Be₂He⁹⁺ as an isosceles triangle with an apex of 40°, lowest π state: a two-sided bound from Temple's inequality, with the next level bounded by Sturmians

An electron moves around these fixed nuclei, with positions (x, y, z) in bohr:
  1: charge 2 at (−2.48, 0, 0)
  2: charge 4 at (0.15, 0.96, 0)
  3: charge 4 at (0.15, −0.96, 0)
E is the lowest level that is odd in z. In atomic units, without the constant repulsion between the nuclei, H = −∇²/2 + V, where V is the sum over the nuclei of −(charge)/(distance from the nucleus). The lowest such state is χ = z times a positive function, as it has no nodes beyond those that its symmetry forces. Since ∇²χ = 0, ∇²(χf) = χΔf, where Δf = ∇²f + 2∇χ·∇f/χ.
A variational calculation with many Gaussians gives E ≈ −4.9577 (computed). It guides the search, but the proof does not rely on it. The task is to bound E from both sides, without a basis set. Proved bounds are rounded outwards at each step, and the window comes from the printed bounds.

Let E₁ be the next level among states that are odd in z and even in y, as the lowest one is. On these states (H − E)(H − E₁) ≥ 0, as no level lies between. For a trial state with mean ⟨H⟩ < E₁ and variance σ² = ⟨H²⟩ − ⟨H⟩², that gives
  ⟨H⟩ − σ²/(E₁ − ⟨H⟩) ≤ E ≤ ⟨H⟩ (Temple's inequality).
E₁ may be replaced by a proved lower bound that is still above ⟨H⟩, but not by a variational estimate, which is too high. So first bound E₁ from below.

Let T = (k² − ∇²)/2. By the Birman–Schwinger principle, H has as many levels below −k²/2 as −kT⁻¹V has eigenvalues above k. For one nucleus of charge Z, that operator's eigenvalues are Z/n, and its eigenfunctions are the Sturmians of shell n, which are hydrogen-like orbitals that all have the exponent k. Keep the shells n ≤ N on each nucleus, and raise its other eigenvalues to Z/(N + 1). In the inner product ⟨f|T|g⟩, that gives
  −kT⁻¹V ≤ C + F,
where the number C is the sum of Z/(N + 1) over the nuclei, and F is the sum of Z(1/n − 1/(N + 1)) times the projection on each shell that is kept. F has finite rank, so its eigenvalues are those of a small matrix of the Sturmians' overlaps. These are polynomials times exponentials, such as (1 + kR) exp(−kR) for two 1s Sturmians a distance R apart. If C plus F's second largest eigenvalue on these states is at most k, then E₁ ≥ −k²/2. Each step tries one more shell on each group of nuclei, up to N = 3, and keeps the best if it gains enough. Here are the smallest such k, rounded up, as shells are added, where N is listed for the groups of nuclei {1} and {2, 3}:
  N | size of the matrix | C | k | F's two largest eigenvalues | −k²/2, rounded down
  2, 2 | 2 | 3.333 | 3.67 | 0.681, 0.333 | −6.74
  3, 2 | 4 | 3.167 | 3.67 | 0.681, 0.500 | −6.74
  2, 3 | 5 | 2.667 | 3.13 | 1.063, 0.454 | −4.90 (kept)
  3, 3 | 7 | 2.500 | 3.01 | 1.077, 0.505 | −4.54 (kept)
At k = 3.01, the condition was verified in interval arithmetic, which proves E₁ ≥ −4.54.

Terms that are alike share a coefficient, and are written as sums:
  Σ is over all the nuclei
  Σ_A is over nucleus 1
  Σ_B is over nuclei 2 and 3
  Σ_K is over the pair (2, 3), 1.9 apart
  Σ_L is over the pairs (1, 2) and (1, 3), 2.8 apart
  Σ_T is over the triple (1, 2, 3)
Inside a sum, a, b and d are the electron's distances from the first, second and third nucleus. So |∇a| = 1 and Δa = 4/a, and c = ∇a·∇b is the cosine of the angle between the directions to the two nuclei. Also r² = x² + y² + z².

Now take ψ = χP, with P a combination of Slater-like functions, so that Hψ = χ(VP − ΔP/2). The variance is the mean square of Hψ/ψ − ⟨H⟩, the deviation of the local energy. The tables of regions show where that is large, but do not steer the search. Each round scans a fixed list of functions, with exponents and constants sized from the variational calculation, skipping any that are nearly combinations of those in use. Of the candidates that do not raise ⟨H⟩ too far, it keeps the one that gives the least σ². The others shown are sampled afterwards, favouring a low σ² or ⟨H⟩ but leaving out near-ties with the one kept. These rounds are only computed, and the last state is then treated rigorously.

Using the computed E, draw an exponent at random near 0.9√(−2E), and round it. Start with equal orbitals on all the nuclei, P = Σ(exp(−2.8a)).
Then ⟨H⟩ ≈ −3.78 and σ² ≈ 5.5. As ⟨H⟩ is above −4.54, this gives no lower bound yet.

Round 1. The variance comes from these regions:
  region | probability | share of σ² | mean deviation there
  within 0.5 of nucleus 1 | 5% | 54% | 7
  within 0.5 of nucleus 2 or 3 | 9% | 8% | 1.4
  in between | 85% | 37% | −0.5
  over 2 from every nucleus | 1% | 1% | −1.3
Some of the candidates have these Laplacians:
  f = Σ_B(a² exp(−10a)), Δf = Σ_B((10 − 80a + 100a²) exp(−10a)).
  f = exp(−2.8√(3 + r²)), Δf = (7.84r²/(3 + r²) + 2.8r²/((3 + r²)√(3 + r²)) − 14/√(3 + r²)) exp(−2.8√(3 + r²)).
  f = Σ_L(exp(−2.8b)/(1 + a)), Δf = Σ_L((−11.2/(b(1 + a)) + 7.84/(1 + a) − 4/(a(1 + a)²) + 5.6c/(1 + a)² + 2/(1 + a)³) exp(−2.8b)).
  f = Σ_K(exp(−0.56a − 2.24b) + exp(−2.24a − 0.56b)), Δf = Σ_K((−2.24/a − 8.96/b + 0.3136(17 + 8c)) exp(−0.56a − 2.24b) + (−8.96/a − 2.24/b + 0.3136(17 + 8c)) exp(−2.24a − 0.56b)).
  f = Σ_L(exp(−0.56a − 2.24b)), Δf = Σ_L((−2.24/a − 8.96/b + 0.3136(17 + 8c)) exp(−0.56a − 2.24b)).
With the coefficients that minimize σ² for each of the 89 candidates, the results include:
  function | its coefficient | ⟨H⟩ | σ²
  Σ_B(a² exp(−10a)) | no gain (meaning under about 1%)
  exp(−2.8√(3 + r²)) | 140 | −4.774 | 0.571
  Σ_L(exp(−2.8b)/(1 + a)) | 180 | −4.616 | 1.80
  Σ_K(exp(−0.56a − 2.24b) + exp(−2.24a − 0.56b)) | −92 | −4.928 | 0.109
  Σ_L(exp(−0.56a − 2.24b)) | −810 | −4.819 | 0.382
Keep Σ_K(exp(−0.56a − 2.24b) + exp(−2.24a − 0.56b)). Rounded, P = Σ(exp(−2.8a)) − 90 Σ_K(exp(−0.56a − 2.24b) + exp(−2.24a − 0.56b)).
Then ⟨H⟩ ≈ −4.93 and σ² ≈ 0.11. Temple's correction is about 0.11/0.39 ≈ 0.28.

Round 2. The variance comes from these regions:
  region | probability | share of σ² | mean deviation there
  within 0.5 of nucleus 1 | under 0.5% | 2% | 12
  within 0.5 of nucleus 2 or 3 | 7% | 45% | 0.7
  in between | 91% | 52% | −0.05
  over 2 from every nucleus | 2% | 1% | −0.14
Some of the candidates have these Laplacians:
  f = x exp(−4√(1 + r²)), Δf = (16r²x/(1 + r²) + 4r²x/((1 + r²)√(1 + r²)) − 28x/√(1 + r²)) exp(−4√(1 + r²)).
  f = Σ_K(ab exp(−2a − 2b)), Δf = Σ_K((4a/b + 4b/a − 12a − 12b + 2c + 8ab − 4ac − 4bc + 8abc) exp(−2a − 2b)).
  f = Σ_L((a² − b²) exp(−4a)), Δf = Σ_L((−32a + 16b²/a + 16a² − 16b² + 16bc) exp(−4a)).
  f = Σ_L(a exp(−2.8b)), Δf = Σ_L((4/a − 11.2a/b + 7.84a − 5.6c) exp(−2.8b)).
With the coefficients that minimize σ² for each of the 88 candidates, the results include:
  function | its coefficient | ⟨H⟩ | σ²
  x exp(−4√(1 + r²)) | 87 | −4.9326 | 0.103
  Σ_K(ab exp(−2a − 2b)) | 260 | −4.9404 | 0.0376
  Σ_L((a² − b²) exp(−4a)) | 0.065 | −4.9275 | 0.101
  Σ_K(exp(−2.8b)/(3 + a) + exp(−2.8a)/(3 + b)) | −120 | −4.9387 | 0.0622
  Σ_T(exp(−0.94a − 0.94b − 0.94d)) | −260 | −4.9503 | 0.0369
  exp(−2.8√(3 + r²)) | 820 | −4.9501 | 0.0213
  Σ_L(a exp(−2.8b)) | 52 | −4.9346 | 0.0887
Keep exp(−2.8√(3 + r²)). Rounded, P = Σ(exp(−2.8a)) + 170 Σ_K(exp(−0.56a − 2.24b) + exp(−2.24a − 0.56b)) + 800 exp(−2.8√(3 + r²)).
Then ⟨H⟩ ≈ −4.950 and σ² ≈ 0.021. Temple's correction is about 0.021/0.41 ≈ 0.051.

Round 3. The variance comes from these regions:
  region | probability | share of σ² | mean deviation there
  within 0.5 of nucleus 1 | under 0.5% | 1% | 1.8
  within 0.5 of nucleus 2 or 3 | 5% | 18% | 0.10
  in between | 92% | 74% | −0.01
  over 2 from every nucleus | 3% | 7% | 0.19
Some of the candidates have these Laplacians:
  f = Σ_B(exp(−2.8a)/(1 + a)), Δf = Σ_B((−11.2/(a(1 + a)) + 7.84/(1 + a) − 4/(a(1 + a)²) + 5.6/(1 + a)² + 2/(1 + a)³) exp(−2.8a)).
With the coefficients that minimize σ² for each of the 87 candidates, the results include:
  function | its coefficient | ⟨H⟩ | σ²
  Σ_T(exp(−0.94a − 0.94b − 0.94d)) | 300 | −4.9540 | 0.0148
  Σ_L(exp(−0.56a − 2.24b)) | 200 | −4.9555 | 0.00962
  Σ_B(exp(−2.8a)/(1 + a)) | −2.2 | −4.9501 | 0.0207
Keep Σ_L(exp(−0.56a − 2.24b)). Rounded, P = Σ(exp(−2.8a)) + 500 Σ_K(exp(−0.56a − 2.24b) + exp(−2.24a − 0.56b)) + 2600 exp(−2.8√(3 + r²)) + 200 Σ_L(exp(−0.56a − 2.24b)).
Then ⟨H⟩ ≈ −4.956 and σ² ≈ 0.0099. Temple's correction is about 0.0099/0.42 ≈ 0.024.

Round 4. The variance comes from these regions:
  region | probability | share of σ² | mean deviation there
  within 0.5 of nucleus 2 or 3 | 6% | 41% | 0.16
  over 2 from every nucleus | 3% | 13% | 0.19
  elsewhere | 91% | 46% | −0.02
Some of the candidates have these Laplacians:
  f = r² exp(−2.8√(1 + r²)), Δf = (10 + 7.84r⁴/(1 + r²) + 2.8r⁴/((1 + r²)√(1 + r²)) − 25.2r²/√(1 + r²)) exp(−2.8√(1 + r²)).
  f = r² exp(−2.8√(3 + r²)), Δf = (10 + 7.84r⁴/(3 + r²) + 2.8r⁴/((3 + r²)√(3 + r²)) − 25.2r²/√(3 + r²)) exp(−2.8√(3 + r²)).
  f = Σ_L(b exp(−2.8a)), Δf = Σ_L((4/b − 11.2b/a + 7.84b − 5.6c) exp(−2.8a)).
With the coefficients that minimize σ² for each of the 86 candidates, the results include:
  function | its coefficient | ⟨H⟩ | σ²
  Σ_K(ab exp(−2a − 2b)) | 250 | −4.95685 | 0.00362
  r² exp(−2.8√(1 + r²)) | −38 | −4.95666 | 0.00610
  r² exp(−2.8√(3 + r²)) | −110 | −4.95665 | 0.00609
  Σ_L(b exp(−2.8a)) | −0.21 | −4.95564 | 0.00923
Keep Σ_K(ab exp(−2a − 2b)). Rounded, P = Σ(exp(−2.8a)) + 170 Σ_K(exp(−0.56a − 2.24b) + exp(−2.24a − 0.56b)) + 600 exp(−2.8√(3 + r²)) + 100 Σ_L(exp(−0.56a − 2.24b)) + 250 Σ_K(ab exp(−2a − 2b)).
Then ⟨H⟩ ≈ −4.9568 and σ² ≈ 0.0037. Temple's correction is about 0.0037/0.42 ≈ 0.0088.

Round 5. The variance comes from these regions:
  region | probability | share of σ² | mean deviation there
  within 0.5 of nucleus 1 | under 0.5% | 1% | 0.8
  within 0.5 of nucleus 2 or 3 | 5% | 16% | −0.01
  in between | 92% | 77% | within ±0.005
  over 2 from every nucleus | 3% | 6% | 0.07
Some of the candidates have these Laplacians:
  f = Σ_K(ab exp(−1.4a − 1.4b)), Δf = Σ_K((4a/b + 4b/a − 2.8a(3 + c) − 2.8b(3 + c) + 2c + 3.92ab(1 + c)) exp(−1.4a − 1.4b)).
  f = x exp(−2.8√(3 + r²))/(3 + r²), Δf = (−19.6x/((3 + r²)√(3 + r²)) − 14x/(3 + r²)² + 7.84r²x/(3 + r²)² + 14r²x/((3 + r²)²√(3 + r²)) + 8r²x/(3 + r²)³) exp(−2.8√(3 + r²)).
  f = y² exp(−4√(1 + r²)), Δf = (2 + 16r²y²/(1 + r²) + 4r²y²/((1 + r²)√(1 + r²)) − 36y²/√(1 + r²)) exp(−4√(1 + r²)).
  f = Σ_K((a + b)² exp(−1.4a − 1.4b)), Δf = Σ_K((8(a + b)/a − 5.6(a + b)²/a + 8(a + b)/b − 5.6(a + b)²/b + 4(1 + c) − 11.2(1 + c)(a + b) + 3.92(1 + c)(a + b)²) exp(−1.4a − 1.4b)).
With the coefficients that minimize σ² for each of the 85 candidates, the results include:
  function | its coefficient | ⟨H⟩ | σ²
  Σ_K(ab exp(−1.4a − 1.4b)) | −8.8 | −4.95697 | 0.00343
  x exp(−2.8√(3 + r²))/(3 + r²) | −630 | −4.95718 | 0.00241
  y² exp(−4√(1 + r²)) | no gain
  Σ_K((a + b)² exp(−1.4a − 1.4b)) | −1.5 | −4.95694 | 0.00352
Keep x exp(−2.8√(3 + r²))/(3 + r²). Rounded, P = Σ(exp(−2.8a)) + 150 Σ_K(exp(−0.56a − 2.24b) + exp(−2.24a − 0.56b)) + 400 exp(−2.8√(3 + r²)) + 70 Σ_L(exp(−0.56a − 2.24b)) + 240 Σ_K(ab exp(−2a − 2b)) − 600x exp(−2.8√(3 + r²))/(3 + r²).
Then ⟨H⟩ ≈ −4.9571 and σ² ≈ 0.0025. Temple's correction is about 0.0025/0.42 ≈ 0.0060.

Round 6. The variance comes from these regions:
  region | probability | share of σ² | mean deviation there
  within 0.5 of nucleus 1 | under 0.5% | 3% | 1.2
  within 0.5 of nucleus 2 or 3 | 5% | 18% | 0.02
  in between | 92% | 77% | −0.002
  over 2 from every nucleus | 3% | 2% | 0.019
Some of the candidates have these Laplacians:
  f = Σ_A(a² exp(−10a)), Δf = Σ_A((10 − 80a + 100a²) exp(−10a)).
  f = Σ_L(a² exp(−2.8b)), Δf = Σ_L((10 − 11.2a²/b + 7.84a² − 11.2ac) exp(−2.8b)).
  f = Σ_L(exp(−2.8b)/(3 + a)), Δf = Σ_L((−11.2/(b(3 + a)) + 7.84/(3 + a) − 4/(a(3 + a)²) + 5.6c/(3 + a)² + 2/(3 + a)³) exp(−2.8b)).
  f = Σ_L((a − b) exp(−2.8a)), Δf = Σ_L((4/a − 4/b − 16.8 + 11.2b/a + 7.84a − 7.84b + 5.6c) exp(−2.8a)).
  f = exp(−4√(3 + r²)), Δf = (16r²/(3 + r²) + 4r²/((3 + r²)√(3 + r²)) − 20/√(3 + r²)) exp(−4√(3 + r²)).
With the coefficients that minimize σ² for each of the 84 candidates, the results include:
  function | its coefficient | ⟨H⟩ | σ²
  Σ_A(a² exp(−10a)) | −21 | −4.95720 | 0.00237
  Σ_L(a exp(−2.8b)) | 3.3 | −4.95738 | 0.00132
  Σ_L(a² exp(−2.8b)) | 0.84 | −4.95741 | 0.00116
  Σ_L(exp(−2.8b)/(3 + a)) | 24 | −4.95717 | 0.00227
  Σ_L((a − b) exp(−2.8a)) | 0.17 | −4.95742 | 0.00149
  exp(−4√(3 + r²)) | −2700 | −4.95737 | 0.00179
Keep Σ_L(a² exp(−2.8b)). Rounded, P = Σ(exp(−2.8a)) + 210 Σ_K(exp(−0.56a − 2.24b) + exp(−2.24a − 0.56b)) + 570 exp(−2.8√(3 + r²)) + 110 Σ_L(exp(−0.56a − 2.24b)) + 430 Σ_K(ab exp(−2a − 2b)) − 1000x exp(−2.8√(3 + r²))/(3 + r²) + 0.84 Σ_L(a² exp(−2.8b)).
Then ⟨H⟩ ≈ −4.9574 and σ² ≈ 0.0012. Temple's correction is about 0.0012/0.42 ≈ 0.0029.
One more round still finds a gain, but only six rounds were planned, so stop here.

For the last state kept, integration with interval arithmetic on boxes, with separate bounds at the nuclei and far away, gives −4.95760 ≤ ⟨H⟩ ≤ −4.95712 and σ² ≤ 0.00122. Temple's correction is at most 0.00122/0.417 ≤ 0.00293, which proves −4.96053 ≤ E ≤ −4.95712, a window of 0.0034.